H₄³⁺ as a butterfly: a lower bound from the local energy of a combination of Slater functions

An electron moves around these fixed nuclei, with positions (x, y, z) in bohr:
  1: charge 1 at (0, 0.8, −0.36)
  2: charge 1 at (0, −0.8, −0.36)
  3: charge 1 at (1.2, 0, 0.36)
  4: charge 1 at (−1.2, 0, 0.36)
E is the ground-state energy. In atomic units, without the constant repulsion between the nuclei, H = −∇²/2 + V, where V is the sum over the nuclei of −(charge)/(distance from the nucleus). Write Δ for ∇².
A variational calculation with many Gaussians gives E ≈ −2.6060 (computed). The task is to prove a lower bound without a basis set.

Terms that are alike share a coefficient, and are written as sums:
  Σ is over all the nuclei
  Σ_A is over nuclei 1 and 2
  Σ_B is over nuclei 3 and 4
  Σ_K is over the pair (1, 2), 1.6 apart
  Σ_L is over the pairs (1, 3), (1, 4), (2, 3) and (2, 4), 1.6 apart
  Σ_T is over the triples (1, 2, 3) and (1, 2, 4)
Inside a sum, a, b and d are the electron's distances from the first, second and third nucleus. So |∇a| = 1 and Δa = 2/a, and c = ∇a·∇b is the cosine of the angle between the directions to the two nuclei. Also r² = x² + y² + z².

For a positive function P, which may have cusps but no kink across a surface, the local energy of φ = P is
  W = Hφ/φ = V − ΔP/(2P).
For any state ψ, integration by parts gives ⟨ψ|H − W|ψ⟩ = ∫|∇ψ − ψ∇φ/φ|²/2 ≥ 0, so E ≥ inf W (Barta's inequality). If P is a linear combination of fixed functions, W ≥ a given bound is one linear constraint on the coefficients for each point, so the best bound comes from linear programs, and needs no integrals. Only a few constraints are active. Adding a multiple of f to P changes W at the rate ((V − W)f − Δf/2)/P. The sum of these rates, weighted by the active constraints' Lagrange multipliers, is the rate at which the best bound starts to change, so it gives the coefficient's sign. The exception is an f that outgrows P far away, as a negative coefficient would then make P negative. Limits are for ε → 0⁺. Where W diverges, the constraint is that its leading coefficient is not negative, and the rates are those of that coefficient. The rates use the printed coefficients. Multipliers and optimized values are only computed. The multipliers add up to 1, apart from those where W diverges, and negligible ones are left out. “Proved” means that P > 0 and W ≥ the bound were verified for all configurations by interval arithmetic on boxes, with 1/r as a coordinate far away, and with each pole bounded through its coefficient. Proved bounds are rounded down, and the gaps and their percentages come from the bounds and E as printed.

Far away, W tends to −k²/2 if P falls off as exp(−kr), so the bound can only approach E if k ≤ √(−2E) ≈ 2.28. Start with equal orbitals on all the nuclei, P = Σ(exp(−2.2a)). At a nucleus, W has a pole with coefficient 2.2/P minus the charge. For one nucleus of each kind:
  nucleus 1: P ≈ 1.087, coefficient 1.024
  nucleus 3: P ≈ 1.063, coefficient 1.070
No pole is negative, and E ≥ −4.04 is proved, which leaves a gap of 1.4 to the computed E. W is lowest at (0, 0, 0.1), 0.92 from nuclei 1 and 2, which is constraint (1).

Each new term comes from a scan of simple ones, with exponents and constants sized from the variational calculation. Every candidate in turn is added, with all the coefficients roughly optimized, and is set aside if that fails or makes them very large. One of the rest is picked by how close its bound comes to the computed E, with a penalty for a long formula. The other candidates shown are sampled afterwards, favouring those that gain, but leaving out any that beat it or nearly tie. Pairs of the candidates shown are tried too, though some may be skipped. A pair is kept only if it looks clearly better than those tried that include the term picked and have no tiny coefficient. The search also tries dropping a term that it added earlier. These tries are reported only when they are adopted.

Round 1. About 80 candidates are tried for a term βf, including these:
  f = Σ_K((a + b)² exp(−1.1a − 1.1b)), Δf = Σ_K((4(a + b)/a − 2.2(a + b)²/a + 4(a + b)/b − 2.2(a + b)²/b + 4(1 + c) − 8.8(1 + c)(a + b) + 2.42(1 + c)(a + b)²) exp(−1.1a − 1.1b)). It outgrows P far away, so β ≥ 0.
  f = Σ_K((a − b)² exp(−1.1a − 1.1b)), Δf = Σ_K((4(a − b)/a − 2.2(a − b)²/a − 4(a − b)/b − 2.2(a − b)²/b + 4(1 − c) + 2.42(1 + c)(a − b)²) exp(−1.1a − 1.1b)).
  f = exp(−2.2√(3 + r²)), Δf = (4.84r²/(3 + r²) + 2.2r²/((3 + r²)√(3 + r²)) − 6.6/√(3 + r²)) exp(−2.2√(3 + r²)).
  f = Σ_K(exp(−1.1a − 1.1b)), Δf = Σ_K((−2.2/a − 2.2/b + 2.42(1 + c)) exp(−1.1a − 1.1b)).
  f = Σ_B(a exp(−2.2a)), Δf = Σ_B((2/a − 8.8 + 4.84a) exp(−2.2a)). It outgrows P far away, so β ≥ 0.
  f = Σ_L((a + b) exp(−1.1a − 1.1b)), Δf = Σ_L((2/a − 2.2(a + b)/a + 2/b − 2.2(a + b)/b − 4.4(1 + c) + 2.42(1 + c)(a + b)) exp(−1.1a − 1.1b)). It outgrows P far away, so β ≥ 0.
  f = Σ_L((b² − a²) exp(−4b)), Δf = Σ_L((8a²/b − 24b − 16a² + 16ac + 16b²) exp(−4b)).
With all the coefficients optimized again:
  f | rate at (1) | best β | bound
  Σ_K((a + b)² exp(−1.1a − 1.1b)) | 0.64 | 0.16 | −3.99
  Σ_K((a − b)² exp(−1.1a − 1.1b)) | −0.99 | −1.0 | −3.54
  exp(−2.2√(3 + r²)) | 0.12 | 41 | −2.97
  Σ_K(exp(−1.1a − 1.1b)) | 0.67 | 6.4 | −3.39
  Σ_B(a exp(−2.2a)) | 0.31 | 1.1 | −3.86
  Σ_L((a + b) exp(−1.1a − 1.1b)) | 2.6 | 1.5 | −3.19
  Σ_L((b² − a²) exp(−4b)) | 0.57 | 0.073 | −3.99
Keep exp(−2.2√(3 + r²)), so that P = Σ(exp(−2.2a)) + β exp(−2.2√(3 + r²)).
With β = 40, E ≥ −2.98 is proved, which leaves a gap of 0.37.
At the optimum, the active constraint is:
  (1) (0.81, 0, 0.05), 0.50 from nucleus 3: multiplier 1

Round 2. About 80 candidates are tried for a term γf, including these:
  f = x² exp(−4√(1 + r²)), Δf = (2 + 16r²x²/(1 + r²) + 4r²x²/((1 + r²)√(1 + r²)) − 28x²/√(1 + r²)) exp(−4√(1 + r²)).
  f = Σ_T(exp(−0.74a − 0.74b − 0.74d)).
  f = Σ_L((b² − a²) exp(−4b)).
  f = y² exp(−4√(3 + r²)), Δf = (2 + 16r²y²/(3 + r²) + 4r²y²/((3 + r²)√(3 + r²)) − 28y²/√(3 + r²)) exp(−4√(3 + r²)).
  f = Σ_L((a + b)² exp(−1.1a − 1.1b)), Δf = Σ_L((4(a + b)/a − 2.2(a + b)²/a + 4(a + b)/b − 2.2(a + b)²/b + 4(1 + c) − 8.8(1 + c)(a + b) + 2.42(1 + c)(a + b)²) exp(−1.1a − 1.1b)). It outgrows P far away, so γ ≥ 0.
With all the coefficients optimized again:
  f | rate at (1) | best γ | bound
  x² exp(−4√(1 + r²)) | 0.015 | 1.5 | −2.95
  Σ_T(exp(−0.74a − 0.74b − 0.74d)) | 0.11 | 3.7 | −2.77
  Σ_L((b² − a²) exp(−4b)) | 3.1 | 0.054 | −2.93
  y² exp(−4√(3 + r²)) | −0.00044 | −100 | −2.94
  Σ_L((a + b)² exp(−1.1a − 1.1b)) | −1.3 | no gain (meaning under about 1% of what is left to gain)
Keep Σ_T(exp(−0.74a − 0.74b − 0.74d)), so that P = Σ(exp(−2.2a)) + β exp(−2.2√(3 + r²)) + γ Σ_T(exp(−0.74a − 0.74b − 0.74d)).
With γ = 4 and β = 35, E ≥ −2.775 is proved, which leaves a gap of 0.17.
At the optimum, the active constraints are:
  (1) (1.1, 0.7, 0.2), 0.72 from nucleus 3: multiplier 0.75
  (2) (0.34, 1.02, −0.06), 0.50 from nucleus 1: multiplier 0.25

Round 3. About 70 candidates are tried for a term δf, including these:
  f = Σ_L(exp(−3a − 3b)), Δf = Σ_L((−6/a − 6/b + 18 + 18c) exp(−3a − 3b)).
  f = Σ_L(exp(−1.1a − 1.1b)), Δf = Σ_L((−2.2/a − 2.2/b + 2.42(1 + c)) exp(−1.1a − 1.1b)).
  f = Σ_T((a + b + d) exp(−0.74a − 0.74b − 0.74d)).
  f = Σ_B(exp(−2.2a)/(1 + a)), Δf = Σ_B((−4.4/(a(1 + a)) + 4.84/(1 + a) − 2/(a(1 + a)²) + 4.4/(1 + a)² + 2/(1 + a)³) exp(−2.2a)).
One more from the sample is left out, because its weighted sum of rates is unreliable.
With all the coefficients optimized again:
  f | rates at (1), (2) | weighted sum | best δ | bound
  Σ_L(exp(−3a − 3b)) | −0.0041, −0.0042 | −0.0041 | no gain
  Σ_L(exp(−1.1a − 1.1b)) | 0.11, 0.042 | 0.093 | 0.58 | −2.722
  Σ_T((a + b + d) exp(−0.74a − 0.74b − 0.74d)) | 0.10, 0.012 | 0.078 | 0.69 | −2.744
  Σ_B(exp(−2.2a)/(1 + a)) | −0.078, −0.055 | −0.072 | −0.28 | −2.757
Keep Σ_L(exp(−1.1a − 1.1b)), so that P = Σ(exp(−2.2a)) + β exp(−2.2√(3 + r²)) + γ Σ_T(exp(−0.74a − 0.74b − 0.74d)) + δ Σ_L(exp(−1.1a − 1.1b)).
With δ = 0.6, γ = 2 and β = 32, E ≥ −2.725 is proved, which leaves a gap of 0.12.
At the optimum, the active constraints are:
  (1) (0.6, 1, −0.2), 0.65 from nucleus 1: multiplier 0.58
  (2) (0, 0.53, −0.78), 0.50 from nucleus 1: multiplier 0.42

Round 4. So far k = 2.2. Try other values in P = Σ(exp(−ka)) + β exp(−k√(3 + r²)) + γ Σ_T(exp(−ka/3 − kb/3 − kd/3)) + δ Σ_L(exp(−0.5ka − 0.5kb)), with k/3 rounded up to two digits, optimizing the coefficients for each:
  k = 1.6: −2.888
  k = 1.8: −2.766
  k = 1.9: −2.730
  k = 2.1: −2.716
  k = 2.2: −2.722
Keep k = 2.1, so that P = Σ(exp(−2.1a)) + β exp(−2.1√(3 + r²)) + γ Σ_T(exp(−0.7a − 0.7b − 0.7d)) + δ Σ_L(exp(−1.05a − 1.05b)).
With δ = 0.7, γ = 2.6 and β = 20, E ≥ −2.717 is proved, which leaves a gap of 0.11.
At the optimum, the active constraints are:
  (1) (0, 0.89, 0.18), 0.55 from nucleus 1: multiplier 0.74
  (2) (0, 0.5, −0.8), 0.53 from nucleus 1: multiplier 0.26

Round 5. About 70 candidates are tried for a term ηf, including these:
  f = Σ_B(exp(−2.1a)/(1 + a)), Δf = Σ_B((−4.2/(a(1 + a)) + 4.41/(1 + a) − 2/(a(1 + a)²) + 4.2/(1 + a)² + 2/(1 + a)³) exp(−2.1a)).
  f = z exp(−4√(3 + r²)), Δf = (16r²z/(3 + r²) + 4r²z/((3 + r²)√(3 + r²)) − 20z/√(3 + r²)) exp(−4√(3 + r²)).
  f = Σ_K(b exp(−2.1a) + a exp(−2.1b)), Δf = Σ_K((2/b − 4.2b/a + 4.41b − 4.2c) exp(−2.1a) + (2/a − 4.2a/b + 4.41a − 4.2c) exp(−2.1b)). It outgrows P far away, so η ≥ 0.
  f = Σ_L((a − b) exp(−2.1a)), Δf = Σ_L((2/a − 4.2(a − b)/a − 2/b + 4.2(c − 1) + 4.41(a − b)) exp(−2.1a)).
  f = Σ_L(ab exp(−1.05a − 1.05b)), Δf = Σ_L((2a/b + 2b/a − 2.1a(2 + c) − 2.1b(2 + c) + 2c + 2.205ab(1 + c)) exp(−1.05a − 1.05b)). It outgrows P far away, so η ≥ 0.
  f = Σ_L(b² exp(−2.1a)), Δf = Σ_L((6 − 4.2b²/a + 4.41b² − 8.4bc) exp(−2.1a)). It outgrows P far away, so η ≥ 0.
  f = Σ_A(a² exp(−6a)), Δf = Σ_A((6 − 36a + 36a²) exp(−6a)).
With all the coefficients optimized again:
  f | rates at (1), (2) | weighted sum | best η | bound
  Σ_B(exp(−2.1a)/(1 + a)) | −0.065, −0.038 | −0.058 | −0.32 | −2.696
  z exp(−4√(3 + r²)) | 0.00012, −0.00044 | −0.000026 | no gain
  Σ_K(b exp(−2.1a) + a exp(−2.1b)) | 0.33, −0.22 | 0.19 | 0.045 | −2.709
  Σ_L((a − b) exp(−2.1a)) | 0.20, −0.29 | 0.073 | 0.039 | −2.713
  Σ_L(ab exp(−1.05a − 1.05b)) | −0.15, −0.13 | −0.14 | no gain
  Σ_L(b² exp(−2.1a)) | −0.98, 0.57 | −0.58 | no gain
  Σ_A(a² exp(−6a)) | 0.032, 0.033 | 0.032 | 1.6 | −2.691
Keep Σ_A(a² exp(−6a)), so that P = Σ(exp(−2.1a)) + β exp(−2.1√(3 + r²)) + γ Σ_T(exp(−0.7a − 0.7b − 0.7d)) + δ Σ_L(exp(−1.05a − 1.05b)) + η Σ_A(a² exp(−6a)).
With η = 1.6, δ = 0.9, γ = 2.6 and β = 26, E ≥ −2.693 is proved, which leaves a gap of 0.087.
At the optimum, the active constraints are:
  (1) (0.73, 0, 0.68), 0.57 from nucleus 3: multiplier 0.65
  (2) (0, 0.46, −0.9), 0.64 from nucleus 1: multiplier 0.34
  (3) (0, 0.64, −0.37), 0.16 from nucleus 1: multiplier 0.01

Round 6. About 70 candidates are tried for a term ζf, including these:
  f = Σ_L((a − b)² exp(−1.05a − 1.05b)), Δf = Σ_L((4(a − b)/a − 2.1(a − b)²/a − 4(a − b)/b − 2.1(a − b)²/b + 4(1 − c) + 2.205(1 + c)(a − b)²) exp(−1.05a − 1.05b)).
  f = Σ_L((b² − a²) exp(−4b)).
  f = Σ_B(a exp(−2.1a)), Δf = Σ_B((2/a − 8.4 + 4.41a) exp(−2.1a)). It outgrows P far away, so ζ ≥ 0.
  f = Σ_L((a + b) exp(−1.05a − 1.05b)), Δf = Σ_L((2/a − 2.1(a + b)/a + 2/b − 2.1(a + b)/b − 4.2(1 + c) + 2.205(1 + c)(a + b)) exp(−1.05a − 1.05b)). It outgrows P far away, so ζ ≥ 0.
  f = Σ_L(exp(−2.1a − 1.05b)), Δf = Σ_L((−4.2/a − 2.1/b + 1.1025(5 + 4c)) exp(−2.1a − 1.05b)).
  f = z² exp(−4√(1 + r²)), Δf = (2 + 16r²z²/(1 + r²) + 4r²z²/((1 + r²)√(1 + r²)) − 28z²/√(1 + r²)) exp(−4√(1 + r²)).
  f = z exp(−2.1√(3 + r²))/(3 + r²), Δf = (−10.5z/((3 + r²)√(3 + r²)) − 10z/(3 + r²)² + 4.41r²z/(3 + r²)² + 10.5r²z/((3 + r²)²√(3 + r²)) + 8r²z/(3 + r²)³) exp(−2.1√(3 + r²)).
With all the coefficients optimized again:
  f | rates at (1), (2), (3) | weighted sum | best ζ | bound
  Σ_L((a − b)² exp(−1.05a − 1.05b)) | 0.045, 0.077, 2.1 | 0.076 | 0.19 | −2.680
  Σ_L((b² − a²) exp(−4b)) | 1.3, −0.0071, −0.016 | 0.84 | 0.038 | −2.679
  Σ_B(a exp(−2.1a)) | 0.12, −0.055, −0.28 | 0.057 | 0.10 | −2.687
  Σ_L((a + b) exp(−1.05a − 1.05b)) | 0.022, 0.0081, −1.1 | 0.0061 | no gain
  Σ_L(exp(−2.1a − 1.05b)) | −0.039, −0.068, 0.71 | −0.041 | −0.18 | −2.685
  z² exp(−4√(1 + r²)) | 0.0026, 0.0065, −0.0020 | 0.0039 | 4.0 | −2.677
  z exp(−2.1√(3 + r²))/(3 + r²) | 0.0029, −0.0042, 0.0020 | 0.00048 | no gain
Keep z² exp(−4√(1 + r²)), so that P = Σ(exp(−2.1a)) + β exp(−2.1√(3 + r²)) + γ Σ_T(exp(−0.7a − 0.7b − 0.7d)) + δ Σ_L(exp(−1.05a − 1.05b)) + η Σ_A(a² exp(−6a)) + ζz² exp(−4√(1 + r²)).
With ζ = 4, η = 1.6, δ = 1, γ = 2.3 and β = 25, E ≥ −2.68 is proved, which leaves a gap of 0.074.

Round 7. About 70 candidates are tried for a term κf, including these:
  f = Σ_B(exp(−2.1a)/(1 + a)).
  f = Σ_K(exp(−0.42a − 1.68b) + exp(−1.68a − 0.42b)), Δf = Σ_K((−0.84/a − 3.36/b + 0.1764(17 + 8c)) exp(−0.42a − 1.68b) + (−3.36/a − 0.84/b + 0.1764(17 + 8c)) exp(−1.68a − 0.42b)).
  f = y² exp(−2.1√(1 + r²))/(1 + r²), Δf = (2/(1 + r²) − 14.7y²/((1 + r²)√(1 + r²)) − 14y²/(1 + r²)² + 4.41r²y²/(1 + r²)² + 10.5r²y²/((1 + r²)²√(1 + r²)) + 8r²y²/(1 + r²)³) exp(−2.1√(1 + r²)).
  f = Σ_K((a − b) exp(−2.1a) + (b − a) exp(−2.1b)), Δf = Σ_K((2/a − 4.2(a − b)/a − 2/b + 4.2(c − 1) + 4.41(a − b)) exp(−2.1a) + (−2/a + 2/b − 4.2(b − a)/b + 4.2(c − 1) + 4.41(b − a)) exp(−2.1b)).
With all the coefficients optimized again:
  f | best κ | bound
  Σ_B(exp(−2.1a)/(1 + a)) | −0.19 | −2.672
  Σ_K(exp(−0.42a − 1.68b) + exp(−1.68a − 0.42b)) | 0.11 | −2.675
  y² exp(−2.1√(1 + r²))/(1 + r²) | 0.28 | −2.675
  Σ_K((a − b) exp(−2.1a) + (b − a) exp(−2.1b)) | no gain
Keep Σ_B(exp(−2.1a)/(1 + a)), so that P = Σ(exp(−2.1a)) + β exp(−2.1√(3 + r²)) + γ Σ_T(exp(−0.7a − 0.7b − 0.7d)) + δ Σ_L(exp(−1.05a − 1.05b)) + η Σ_A(a² exp(−6a)) + ζz² exp(−4√(1 + r²)) + κ Σ_B(exp(−2.1a)/(1 + a)).
With κ = −0.2, ζ = 6, η = 1.6, δ = 1.1, γ = 2.3 and β = 25.8, E ≥ −2.674 is proved, which leaves a gap of 0.068.
At the optimum, the active constraints are:
  (1) (0.78, 0, 0.62), 0.49 from nucleus 3: multiplier 0.417
  (2) (0, 0.81, −1.14), 0.78 from nucleus 1: multiplier 0.32
  (3) (0, 0.3, −0.1), 0.56 from nucleus 1: multiplier 0.16
  (4) (0, 1.3, 0.2), 0.75 from nucleus 1: multiplier 0.1
  (5) (0, 0.64, −0.37), 0.16 from nucleus 1: multiplier 0.003

Round 8. About 70 candidates are tried for a term νf, including these:
  f = z² exp(−4√(3 + r²)), Δf = (2 + 16r²z²/(3 + r²) + 4r²z²/((3 + r²)√(3 + r²)) − 28z²/√(3 + r²)) exp(−4√(3 + r²)).
  f = Σ_T((a + b + d) exp(−0.7a − 0.7b − 0.7d)). It outgrows P far away, so ν ≥ 0.
  f = Σ_K(exp(−0.42a − 1.68b) + exp(−1.68a − 0.42b)).
  f = Σ_L((a − b)² exp(−1.05a − 1.05b)).
  f = Σ_L(a exp(−2.1b)), Δf = Σ_L((2/a − 4.2a/b + 4.41a − 4.2c) exp(−2.1b)). It outgrows P far away, so ν ≥ 0.
  f = Σ_L(exp(−2.1b)/(1 + a)), Δf = Σ_L((−4.2/(b(1 + a)) + 4.41/(1 + a) − 2/(a(1 + a)²) + 4.2c/(1 + a)² + 2/(1 + a)³) exp(−2.1b)).
With all the coefficients optimized again:
  f | rates at (1), (2), (3), (4), (5) | weighted sum | best ν | bound
  z² exp(−4√(3 + r²)) | 0.000089, 0.00040, −0.00037, −0.00016, −0.00022 | 0.000089 | 23 | −2.670
  Σ_T((a + b + d) exp(−0.7a − 0.7b − 0.7d)) | −0.093, 0.16, −0.086, 0.093, −0.80 | 0.0056 | no gain
  Σ_K(exp(−0.42a − 1.68b) + exp(−1.68a − 0.42b)) | −0.099, 0.049, 0.084, −0.0091, 0.70 | −0.011 | no gain
  Σ_L((a − b)² exp(−1.05a − 1.05b)) | 0.16, 0.12, −0.23, 0.069, 2.1 | 0.082 | 0.23 | −2.661
  Σ_L(a exp(−2.1b)) | 0.13, −0.071, −0.38, −0.17, −0.58 | −0.048 | no gain
  Σ_L(exp(−2.1b)/(1 + a)) | 0.19, −0.050, −0.088, −0.069, −0.12 | 0.042 | 0.11 | −2.668
Keep Σ_L((a − b)² exp(−1.05a − 1.05b)), so that P = Σ(exp(−2.1a)) + β exp(−2.1√(3 + r²)) + γ Σ_T(exp(−0.7a − 0.7b − 0.7d)) + δ Σ_L(exp(−1.05a − 1.05b)) + η Σ_A(a² exp(−6a)) + ζz² exp(−4√(1 + r²)) + κ Σ_B(exp(−2.1a)/(1 + a)) + ν Σ_L((a − b)² exp(−1.05a − 1.05b)).
With ν = 0.3, κ = −0.37, ζ = 6, η = 2, δ = 1.85, γ = 3.1 and β = 38, E ≥ −2.663 is proved, which leaves a gap of 0.057.

In all, P = Σ(exp(−2.1a)) + 38 exp(−2.1√(3 + r²)) + 3.1 Σ_T(exp(−0.7a − 0.7b − 0.7d)) + 1.85 Σ_L(exp(−1.05a − 1.05b)) + 2 Σ_A(a² exp(−6a)) + 6z² exp(−4√(1 + r²)) − 0.37 Σ_B(exp(−2.1a)/(1 + a)) + 0.3 Σ_L((a − b)² exp(−1.05a − 1.05b))
gives E ≥ −2.663. The gap is 2.2% of the binding energy, −E.